Temple and Schur bounds for Fe₅ as a sulfide-bridged cubane with a dangling site

Sites 1, 2, 3, 4 are Fe²⁺ (s = 2); site 5 is Fe³⁺ (s = 5/2). H = Σ J Sᵢ·Sⱼ over 7 bonds (model values, cm⁻¹):
J = 150 on 1–3, 2–3
J = 130 on 2–4
J = 100 on 1–2, 1–4, 3–4, 4–5
Bound E(S), the lowest energy of total spin S, and find the ground state's spin.

Bounds are rounded outwards (lower ones down, upper ones up), and the squared elements w and the terms of Schur's sum are rounded up. Errors and differences come from the printed numbers.

With S(…) summing spins, H is H₀ = 100 S₁·S₂ + 150 S(1,2)·S₃ + 100 S(1,2,3,5)·S₄ plus V = 30 S₂·S₄. If S(1,2), S(1,2,3) and S(1,2,3,5) have spins a, b and c, H₀ has Kambe's levels ε = −25 a(a+1) + 75 b(b+1) − 50 c(c+1) + 50 S(S+1) − 1350. Also 30 S₂·S₄ ≥ −30×2×(2 + 1) = −180.

By Weyl, a sector's nth level is at least its nth ε − 180; ρ is this bound for n = 2. Its first Kambe state has ⟨H⟩ = η ≥ E, where each bond of V adds J × projection factors × the dot product of the groups it joins. V's squared elements w to other states follow from 6j symbols, and only nonzero ones are listed. Temple gives E ≥ η − Σw/(ρ − η) if η < ρ. The Schur complement gives E ≥ L if L < ρ and Σ w/(ε − 180 − L) ≤ η − L.

S = 5/2, 75 multiplets: (a, b, c) = (4, 2, 9/2) at ε = −2200, (3, 2, 9/2) at −2000, (3, 1, 7/2) at −1850, (2, 2, 9/2) at −1850, …
  η = −2200 + 30×(10/27)×(−11) = −20900/9, between −2322.2223 and −2322.2222, and ρ = −2180.
  To (3, 2, 9/2) at −2000: w = 30²×484/567 < 768.26
  To (3, 1, 7/2) at −1850: w = 30²×15/14 < 964.29
  To (4, 2, 7/2) at −1750: w = 30²×3125/2916 < 964.51
  To (4, 3, 9/2) at −1750: w = 30²×2750/5103 < 485.01
  To (3, 2, 7/2) at −1550: w = 30²×125/2268 < 49.604
  To (3, 3, 9/2) at −1550: w = 30²×110/11907 < 8.3145
  To (4, 3, 7/2) at −1300: w = 30²×125/10206 < 11.023
  To (3, 3, 7/2) at −1100: w = 30²×5/23814 < 0.18897
  Temple: E ≥ −2322.2223 − 3251.20047/142.2222 ≥ −2345.09.
  Schur: L = −2334.08 works, as 768.26/154.08 + 964.29/304.08 + 964.51/404.08 + 485.01/404.08 + 49.604/604.08 + 8.3145/604.08 + 11.023/854.08 + 0.18897/1054.08 ≤ 4.9862 + 3.1712 + 2.387 + 1.2003 + 0.0822 + 0.0138 + 0.013 + 0.0002 = 11.8539 ≤ 11.8577.

S = 3/2, 60 multiplets: (a, b, c) = (3, 1, 7/2) at ε = −2100, (4, 2, 7/2) at −2000, (2, 1, 7/2) at −1950, (1, 1, 7/2) at −1850, …
  η = −2100 + 30×(2/7)×(−9) = −15240/7, between −2177.1429 and −2177.1428, and ρ = −2180.
  To (4, 2, 7/2) at −2000: w = 30²×486/343 < 1275.3
  To (2, 1, 7/2) at −1950: w = 30²×648/245 < 2380.5
  To (3, 2, 7/2) at −1800: w = 30²×54/49 < 991.84
  To (2, 0, 5/2) at −1750: w = 30²×32/35 < 822.86
  To (3, 1, 5/2) at −1750: w = 30²×40/49 < 734.7
  To (4, 2, 5/2) at −1650: w = 30²×18/343 < 47.231
  To (2, 2, 7/2) at −1650: w = 30²×216/1715 < 113.36
  To (2, 1, 5/2) at −1600: w = 30²×16/49 < 293.88
  To (3, 2, 5/2) at −1450: w = 30²×2/49 < 36.735
  To (2, 2, 5/2) at −1300: w = 30²×8/1715 < 4.1983
  Temple fails, as η ≥ ρ.
  Schur: L = −2233.88 works, as 1275.3/53.88 + 2380.5/103.88 + 991.84/253.88 + 822.86/303.88 + 734.7/303.88 + 47.231/403.88 + 113.36/403.88 + 293.88/453.88 + 36.735/603.88 + 4.1983/753.88 ≤ 23.6693 + 22.9159 + 3.9068 + 2.7079 + 2.4178 + 0.117 + 0.2807 + 0.6475 + 0.0609 + 0.0056 = 56.7294 ≤ 56.7371.

Diagonalization certifies −2329.9597 ≤ E(5/2) ≤ −2329.9596. Errors from that upper end, relative to η − E ≈ −2322.2222 + 2329.9596 = 7.7374, with Schur and Ritz keeping the lowest Kambe states exactly:
  Weyl: ≥ −2380 (647%)
  Temple: ≥ −2345.09 (196%)
  1 state: ≥ −2334.08 (53%), ≤ −2322.2222 (100%)
  2 states: ≥ −2331.61 (21%), ≤ −2325.27 (61%)
  4 states: ≥ −2330.67 (9.2%), ≤ −2327.17 (36%)
  7 states: ≥ −2330.07 (1.4%), ≤ −2329.58 (4.9%)
  9 states: ≥ −2330.039 (1.0%), ≤ −2329.63 (4.3%)
  17 states: ≥ −2329.9647 (0.066%), ≤ −2329.920 (0.51%)
Second-order perturbation theory, −2322.2222 − 768.26/200 − 964.29/350 − 964.51/450 − 485.01/450 − 49.604/650 − 8.3145/650 − 11.023/900 − 0.18897/1100 ≈ −2332.14, is too low by 28% of η − E.

For other spins Weyl gives E(7/2) ≥ −2130 from (4, 3, 11/2), E(1/2) ≥ −2080 from (2, 0, 5/2), E(9/2) ≥ −1730 from (4, 4, 13/2), and no less for the rest. So S = 5/2 is lowest, by between −2233.88 + 2329.9596 = 96.0796 and −2177.1428 + 2329.9597 = 152.8169 cm⁻¹.